Weighted clusters for a compass-type model on the J₁–J₂ square lattice, K = (−1, −0.6)

Spins 1/2 with Pauli matrices σ = (X, Y, Z) sit on the infinite J₁–J₂ square lattice. Its 2D cell has one site (A), and A(1,0) is A shifted by (1,0) cells. Each cell's four bonds form two symmetry classes:
class 1, K₁ = −1: x-bond A–A(1,0); y-bond A–A(0,1) (first neighbours, making a connected net)
class 2, K₂ = −0.6: x-bond A–A(1,1); y-bond A–A(1,−1) (second neighbours, making separate nets)
H = Σ K σᵞᵢσᵞⱼ counts each bond once. Here γ is the bond's own axis. Bound the ground-state energy per site, e.

Bounds are rounded outwards (lower ones down, upper ones up). Unless stated otherwise, gaps and percentages come from the printed numbers.

Let k₁, k₂ be the means of ⟨σᵞσᵞ⟩ over each class. Then e = −2k₁ − 1.2 k₂. A symmetry that permutes the bonds' axes permutes X, Y and Z with them, by a rotation that includes time reversal if the permutation is odd. A site's half of its bonds splits by axis into anticommuting sums, with norms (1.6, 1.6) at A. Their squares add, so e ≥ −√(1.6² + 1.6²) ≥ −2.2628.

Any state bounds e from above. These repeat a unit along the given cell vectors, perhaps with commuting or disjoint gates on top, so that interval arithmetic can evaluate them on the infinite lattice.
optimized unit | repeated by | e ≤
one unentangled spin | (1,0) (0,1) | −1.6 + 10⁻⁶
one spin with 4 commuting gates exp(−iθSᶻSᶻ), one a bond, in local axes | (1,0) (0,1) | −1.7080
one 16-site cluster | (4,0) (0,4) | −1.6790
one 16-site cluster joined by three 4-site gates | (4,0) (0,4) | −1.7075

For Anderson's cluster bound, spread one cell's total couplings, −2 for k₁ and −1.2 for k₂, over the matching terms in a cluster, to make an operator W. Averaged over its symmetry copies, ⟨W⟩ = e in the ground state, so e ≥ λ for its lowest eigenvalue λ. The weights can be tuned, and other terms added with weights that cancel over equivalent places, since neither changes that average. These are six of 49 clusters tried with tuned weights, each the best trade-off of bound and simplicity in its size range, except III, picked as a weaker contrast:
I, A with four of its eight neighbours: A, A(−1,0), A(0,−1), A(−1,−1), A(0,1)
II, A with six of its eight neighbours: A, A(−1,0), A(0,−1), A(−1,−1), A(0,1), A(1,0), A(−1,1)
III, a class-2 square with four of its 17 neighbours: A, A(1,1), A(2,0), A(1,−1), A(0,1), A(0,−1), A(2,1), A(2,−1)
IV, A with its eight neighbours: A, A(1,0), A(−1,0), A(0,1), A(0,−1), A(1,1), A(1,−1), A(−1,1), A(−1,−1)
V, a triangle with eight of its twelve neighbours: A, A(1,0), A(0,−1), A(1,−1), A(−1,0), A(0,1), A(−1,−1), A(1,1), A(2,0), A(2,−1), A(−1,1)
VI, A with its eight neighbours and four further sites: A, A(1,0), A(−1,0), A(0,1), A(0,−1), A(1,1), A(1,−1), A(−1,1), A(−1,−1), A(2,0), A(−2,0), A(0,2), A(0,−2)

The table has certified lower bounds on e, with the number of free weights in brackets. The gap is from a row's best bound to the best trial state's energy, relative to that energy's magnitude, 1.7080.
cluster | sites | bonds by class | equal weights | tuned weights | added pair terms | added four-site terms | gap | seconds
I | 5 | 5+3 | −1.9594 | −1.9589 (6) | −1.9315 (18) | −1.9295 (36) | 13% | 0.1
II | 7 | 8+6 | −1.8973 | −1.8761 (12) | −1.8502 (48) | not run | 8.3% | 0.6
III | 8 | 8+4 | −2.0602 | −2.0602 (1) | −1.9170 (6) | −1.9030 (12) | 11% | 0.4
IV | 9 | 12+8 | −1.8557 | −1.8295 (3) | −1.8065 (12) | not run | 5.8% | 0.3
V | 11 | 15+11 | −1.8386 | −1.8061 (24) | −1.7848 (135)* | not run | 4.5% | 43
VI | 13 | 16+16 | −1.8241 | −1.7921 (6) | −1.7747 (33) | not run | 3.9% | 38
A * marks a search that stopped early. On VI, tuned weights close 28% of the gap from −1.8241 and added pair terms 15%. The 7 sites of II beat the 8 of III by 0.0528.

Number the sites of VI from 1 to 13. Each row's terms share its weight evenly.
for | terms | equal weight | mean in a ground state of that W | tuned weight
k₁ | 1–2, 1–3, 1–4, 1–5 | −0.5 | 0.551 | −0.84
k₁ | 2–6, 3–9, 4–8, 5–7 | −0.5 | 0.591 | −0.49
k₁ | 2–7, 3–8, 4–6, 5–9 | −0.5 | 0.532 | −0.43
k₁ | 2–10, 3–11, 4–12, 5–13 | −0.5 | 0.647 | −0.24
k₂ | 1–6, 1–7, 1–8, 1–9 | −0.3 | 0.494 | −0.46
k₂ | 2–4, 2–5, 3–4, 3–5 | −0.3 | 0.522 | −0.47
k₂ | 6–10, 7–13, 8–12, 9–11 | −0.3 | 0.530 | −0.19
k₂ | 6–12, 7–10, 8–11, 9–13 | −0.3 | 0.666 | −0.08
Equal weights let k₁ be 0.532 on 2–7 but 0.647 on the equivalent 2–10. Tuning gives these two terms the weights −0.11 and −0.060, and both means become 0.569 in a mixture of the tuned W's lowest states. With these rounded weights, interval Cholesky factorization proves W ≥ −1.7921, so e ≥ −1.7921.

That optimum still tells apart operators that the lattice makes equivalent. Added terms equalize the sets (a), (b) and (c) in turn, each the best of up to four tried, using eight of the 27 further free weights.
set | added terms | mean just before its turn | weight
(a) | X₁X₄, X₁X₅, Y₁Y₂, Y₁Y₃ | 0.531 | −0.19
(a) | X₂X₆, X₃X₉, Y₅Y₇, Y₄Y₈ | 0.577 | 0.15
(a) | X₃X₈, X₂X₇, Y₄Y₆, Y₅Y₉ | 0.544 | 0.08
(a) | X₄X₁₂, X₅X₁₃, Y₂Y₁₀, Y₃Y₁₁ | 0.501 | −0.04
(b) | X₁X₁₂, X₁X₁₃, Y₁Y₁₀, Y₁Y₁₁ | 0.456 | −0.12
(b) | X₄X₅, Y₂Y₃ | 0.480 | 0.01
(b) | X₆X₇, X₈X₉, Y₆Y₈, Y₇Y₉ | 0.502 | 0.11
(c) | X₁X₇, X₁X₈, Y₁Y₆, Y₁Y₉ | 0.493 | −0.14
(c) | X₃X₅, X₂X₄, Y₃Y₄, Y₂Y₅ | 0.509 | 0.04
(c) | X₆X₁₀, X₉X₁₁, Y₈Y₁₂, Y₇Y₁₃ | 0.548 | 0.05
(c) | X₉X₁₃, X₆X₁₂, Y₇Y₁₀, Y₈Y₁₁ | 0.534 | 0.05
The eight earlier weights are now −1.08, −0.4, −0.3, −0.22, −0.69, −0.34, −0.1, −0.07. With this rounding, W ≥ −1.7817, so e ≥ −1.7817, a gain of 0.0104. With unrounded weights, the three steps bring 51%, 21% and 28% of the gain. The table's −1.7747 comes from a separate certificate, with all 33 free weights tuned to seven decimals.

The best lower bound is the table's entry for VI with added pair terms, whose certificate isn't printed. So −1.7747 ≤ e ≤ −1.7080, which is 0.1080 to 0.1747 below the unentangled state's −1.6. Diagonalizing 16 sites with periods (4,0) (0,4) gives an uncertified −1.7531.
uncertified mean | optimum of cluster VI | best trial state | difference × coefficient in e
k₁ | 0.5615 | 0.5446 | 0.0338
k₂ | 0.5429 | 0.5157 | 0.0326
The last column adds up to 0.0664, which differs from cluster VI's gap of 0.0667 owing to rounding.

Retuning cluster V, without added terms, at other values of K₂ gives these bounds, beside its uncertified means:
K₂ | e ≥ | k₁ | k₂
−1.2 | −2.4898 | 0.55 | 0.58
−1 | −2.2585 | 0.55 | 0.57
−0.8 | −2.0303 | 0.56 | 0.57
−0.4 | −1.5880 | 0.58 | 0.54
−0.2 | −1.3800 | 0.59 | 0.50
0.2 | −1.3800 | 0.59 | −0.50
Used as a trial state at another K₂, the original ground state has energy e + (2k₂)(K₂ + 0.6), which can't be below that row's bound. Since e ≤ −1.7080, K₂ = −0.2 gives k₂ ≥ (−1.3800 + 1.7080)/0.8 ≥ 0.410 and K₂ = −1.2 gives k₂ ≤ (−2.4898 + 1.7080)/(−1.2) ≤ 0.652.